The best shape of cluster for the ionic Hubbard model on the two-leg ladder at n = 5/4

Spin-½ electrons move on an infinite one-dimensional lattice with sites A, B, C and D in each cell. Each cell's bonds, with the far end's cell offset in brackets, are of two types:
  α (legs): A–C, B–D, C–A(1), D–B(1)
  β (rungs): A–B, C–D
Each site has three bonds.

  H = −Σ_bonds t T_ij + Σ_sites [U d_i + ε n_i],

with T_ij = Σ_σ (c†_iσ c_jσ + h.c.), n_i = n_i↑ + n_i↓ and d_i = n_i↑ n_i↓. Here t = 1 and U = 2; ε = 1 on A and D; ε = −1 on B and C. There are n = 5/4 electrons per site, or 5 per cell, and e is the ground-state energy per site.

Which of these clusters of six sites gives the highest lower bound on e? Sites are named by position, so B1 is site B of cell 1.
  (a) A0 B0 D0 B1 D1 B2
  (b) A0 C0 D0 A1 C1 A2
  (c) A0 B0 C0 A1 C1 D1
  (d) A0 B0 C0 A1 B1 C1
  (e) A0 B0 D0 A1 B1 C1
  (f) A0 B0 C0 A1 B1 D1
  (g) A0 C0 D0 A1 B1 D1
  (h) B0 C0 D0 A1 B1 C1
  (i) A0 B0 C0 D0 A1 B1

Bounds are rounded outwards (lower ones down, upper ones up), and a tiny safety margin can shift even round values. Gaps come from the printed numbers.

Averaging a ground state over the lattice's symmetries keeps its energy and gives equivalent terms equal means. The equivalent sites are A ~ D and B ~ C. So if a cluster operator h has the same total coefficient, for each type of term, as one cell of H − μ Σ n_i, then 4e − 5μ = ⟨h⟩, which is at least the lowest level λ of h over all sectors of particle number and Sᶻ. Each bound has its own best μ, and a cluster's means refer to a mixture of the lowest states of h with the right density. A cell has four α bonds and two β bonds, so with the sites numbered as listed, equal weights are:
cluster | bonds | shape | weight of a bond (α, β) | of a site (A, B)
(a) | α 23 34 45 56, β 12 | path | 1, 2 | 2/3, 2/3
(b) | α 12 24 45 56, β 23 | tree | 1, 2 | 1/2, 1
(c) | α 13 34 45, β 12 56 | path | 4/3, 1 | 2/3, 2/3
(d) | α 13 34 46, β 12 45 | tree | 4/3, 1 | 1, 1/2
(e) | α 23 35 46, β 12 45 | path | 4/3, 1 | 2/3, 2/3
(f) | α 13 34 56, β 12 45 | path | 4/3, 1 | 2/3, 2/3
(g) | α 12 24 35 56, β 23 45 | 4-ring, two dangling sites | 1, 1 | 1/2, 1
(h) | α 13 24 35 46, β 23 45 | 4-ring, two dangling sites | 1, 1 | 1, 1/2
(i) | α 13 24 35 46, β 12 34 56 | two 4-rings | 1, 2/3 | 2/3, 2/3

Upper bounds come from trial states. Uncorrelated sites, filled at random so as to minimize just the on-site terms, have energy 0.25. A Hartree–Fock state (local spins up to 0.25, a net spin of 0.12 per site) gives e ≤ −0.7507. Matrix-product states of bond dimension 16, 40 and 100 give e ≤ −0.7603, −0.7731 and −0.7795. A gap is the distance from a lower bound to −0.7795, relative to the energy 0.25 + 0.7795 = 1.0295 gained over the uncorrelated sites.

Each bound is at its best μ. N lists the particle numbers in one optimal mixture, with uncertified probabilities.
cluster | equal weights | optimized weights | gap | N | seconds
(a) | −1.3548 | −1.2267 | 43% | 7 (0.50), 8 (0.50) | 0.4
(b) | −1.1888 | −1.0208 | 23% | 6 (0.07), 7 (0.78), 8 (0.15) | 0.6
(c) | −1.2685 | −1.2149 | 42% | 7 (0.50), 8 (0.50) | 0.4
(d) | −1.3014 | −1.2062 | 41% | 8 (0.88), 9 (0.12) | 0.4
(e) | −1.2807 | −1.2081 | 42% | 7 (0.50), 8 (0.50) | 0.4
(f) | −1.2790 | −1.2030 | 41% | 7 (0.50), 8 (0.50) | 0.3
(g) | −0.9430 | −0.9212 | 14% | 6 (0.03), 7 (0.97) | 0.2
(h) | −1.0953 | −1.0646 | 28% | 8 (0.88), 9 (0.12) | 0.2
(i) | −0.9351 | −0.8847 | 10% | 7 (0.50), 8 (0.50) | 0.4

Cluster (i) is best either way. Reweighting helps (b) most, by 0.1680.

The weights of (a), at μ = 2.55, round to
  h = −1.99 T_23 − 1.19 T_34 − 0.58 T_45 − 0.24 T_56 − 2 T_12 + 1.1 d_1 + 2.37 d_3 + 0.53 d_5 + 2.97 d_2 + 1.01 d_4 + 0.02 d_6 − 1.03 n_1 − 1.69 n_3 − 0.38 n_5 − 5.21 n_2 − 1.8 n_4 − 0.09 n_6.
With 0, 1, 2, … electrons the lowest levels are about 0.00, −6.74, −12.00, −14.50, −16.58, −17.18, −17.58, −17.654, −17.659, −17.26, −16.69, −14.85, −12.40. The proved minimum gives e ≥ [−17.6592 + 2.55 × 5]/4 = −1.2273. A separate certificate, not shown, has less rounded coefficients, and its own minimum over all particle numbers gives −1.2267.

The weights of (g), at μ = 2.2, round to
  h = −1.57(T_12 + T_56)/2 − 2.43(T_24 + T_35)/2 − 2(T_23 + T_45)/2 + 1.14(d_1 + d_6)/2 + 2.86(d_3 + d_4)/2 + 4(d_2 + d_5)/2 − 0.45(n_1 + n_6)/2 − 1.95(n_3 + n_4)/2 − 6.4(n_2 + n_5)/2.
The levels are about 0.00, −4.67, −8.95, −11.68, −13.72, −14.44, −14.687, −14.686, −14.638, −14.16, −13.54, −11.71, −9.60. The proved minimum gives e ≥ [−14.6867 + 2.2 × 5]/4 ≥ −0.9217. A separate certificate with less rounded coefficients gives −0.9212.

For (i), at μ = 2.25, h is the sum over rows of the coefficient times the average of the operators.
operators | equal share | mean at equal shares (uncertified) | optimized coefficient, rounded
T_ij on α bonds, total −4:
  T_13, T_35 | 1/2 | 1.09 | −2.74
  T_24, T_46 | 1/2 | 1.15 | −1.26
T_ij on β bonds, total −2:
  T_12, T_56 | 2/3 | 0.54 | −0.82
  T_34 | 1/3 | 0.35 | −1.18
d_i on A and D, total 4:
  d_1, d_5 | 2/3 | 0.14 | 1.99
  d_4 | 1/3 | 0.14 | 2.01
d_i on B and C, total 4:
  d_2, d_6 | 2/3 | 0.63 | 0.84
  d_3 | 1/3 | 0.51 | 3.16
n_i on A and D, total −2.5:
  n_1, n_5 | 2/3 | 0.99 | −1.38
  n_4 | 1/3 | 0.85 | −1.12
n_i on B and C, total −6.5:
  n_2, n_6 | 2/3 | 1.60 | −1.48
  n_3 | 1/3 | 1.45 | −5.02
The levels are about 0.00, −6.03, −10.27, −11.72, −12.90, −13.91, −14.771, −14.791, −14.788, −14.46, −13.98, −12.16, −10.00. The proved minimum gives e ≥ [−14.7908 + 2.25 × 5]/4 = −0.8852. A separate certificate with less rounded coefficients gives −0.8847. Equal weights let ⟨T_12⟩ exceed ⟨T_34⟩ by 0.19, and the optimum brings both to about 0.62.

The gap 0.1052 of (i) splits among the terms of H by the difference of their uncertified means:
term | coefficient per site | mean in the bound | in the best trial state | part of the gap
T_ij on α bonds | −1 | 1.01283 | 0.82966 | 0.1832
T_ij on β bonds | −0.5 | 0.61896 | 0.74746 | −0.0643
d_i on A and D | 1 | 0.15220 | 0.14319 | −0.0090
d_i on B and C | 1 | 0.56824 | 0.59789 | 0.0297
n_i on A and D | 0.5 | 0.96719 | 0.93272 | −0.0172
n_i on B and C | −0.5 | 1.53281 | 1.56728 | −0.0172

Two shapes can share H, each adding its own λ. Pairing (i) with (a), (b), (c), (d), (e), (f), (g) or (h) gains nothing at this precision.

Result: −0.8847 ≤ e ≤ −0.7795, a gap of 10%. The lower bound comes from the separate certificate for cluster (i). The best mean-field energy found, −0.7507, is too high by 0.0288 to 0.1340.

With U set to zero, the optimized bounds become (a) −1.9976, (b) −1.7501, (c) −1.9896, (d) −2.0090, (e) −1.9898, (f) −1.9814, (g) −1.6700, (h) −1.8727 and (i) −1.6486, so the lead is unchanged.